A Delsarte–Yudin test of the harmonic frame {0, 1, 3, 9} modulo 13 as a ground state of exp(−4r²) on ℂP³

N = 13 pure states of a system with 4 levels act as classical particles. Unit vectors x and y have the distance r = √(1 − |⟨x,y⟩|²). The energy E sums exp(−4r²) over all 78 pairs, and E₀ is its minimum. The candidate is the states with amplitudes ω^(ja)/√4, where ω = exp(2πi/13), a runs over 0, 1, 3, 9, and j = 0, …, 12.

Bounds are rounded outwards (lower ones down, upper ones up).

Among the a, the differences 1, 2, …, 6 modulo 13 occur 1, 1, 1, 1, 1, 1 times. So |Σ ω^(ja)|² = 3, 3, 3, 3, 3, 3 for j = 1, …, 6, and dividing by 16 gives the squared overlaps.

With t = |⟨x,y⟩|², a pair has f(t) = exp(4t − 4). The zonal polynomials of ℂP³ are P₁ = (4t − 1)/3, P₂ = (15t² − 10t + 1)/6, P₃ = (56t³ − 63t² + 18t − 1)/10, … Decimals are calculated from unrounded values, and then rounded.
t | partners n | f | P₁ | P₂ | P₃
3/16 | 12 | 0.038774208 | −1/12 | −89/1536 | 271/5120
So E/N = ½ Σ n f = 0.23264525. The candidate's structure factors S_k = 1 + Σ n P_k are S₁ = 0, S₂ = 39/128, S₃ = 2093/1280, so it's a 1-design. Any configuration's S_k are sums of squares, and for h = Σ c_k P_k,
2E/N = 13c₀ − h(1) + Σ n (f − h) + Σ_(k≥1) c_k S_k.
A bound needs h ≤ f and c₁, c₂, … ≥ 0.

Equality needs h to touch f at the candidate's value of t, tangentially. That takes degree 1, which the design's strength covers. At t = 3/16, f = 0.038774208 and f′ = 0.15509683, so the tangent is h = 0.04846776 + 0.11632262 P₁. The slack f − h = (t − 3/16)² f⁽²⁾(ξ)/2 is nonnegative, like every derivative of f.

Hence E₀/N ≥ (13c₀ − h(1))/2 ≈ (13 × 0.04846776 − 0.16479038)/2. Both slack sums vanish exactly on the candidate, so it is a ground state, and 0.232645 ≤ E₀/N ≤ 0.232646. Newton's products have no negative coefficient on P₁, P₂, …, so the proof works for every f with nonnegative derivatives: the candidate is universally optimal in Cohn and Kumar's sense.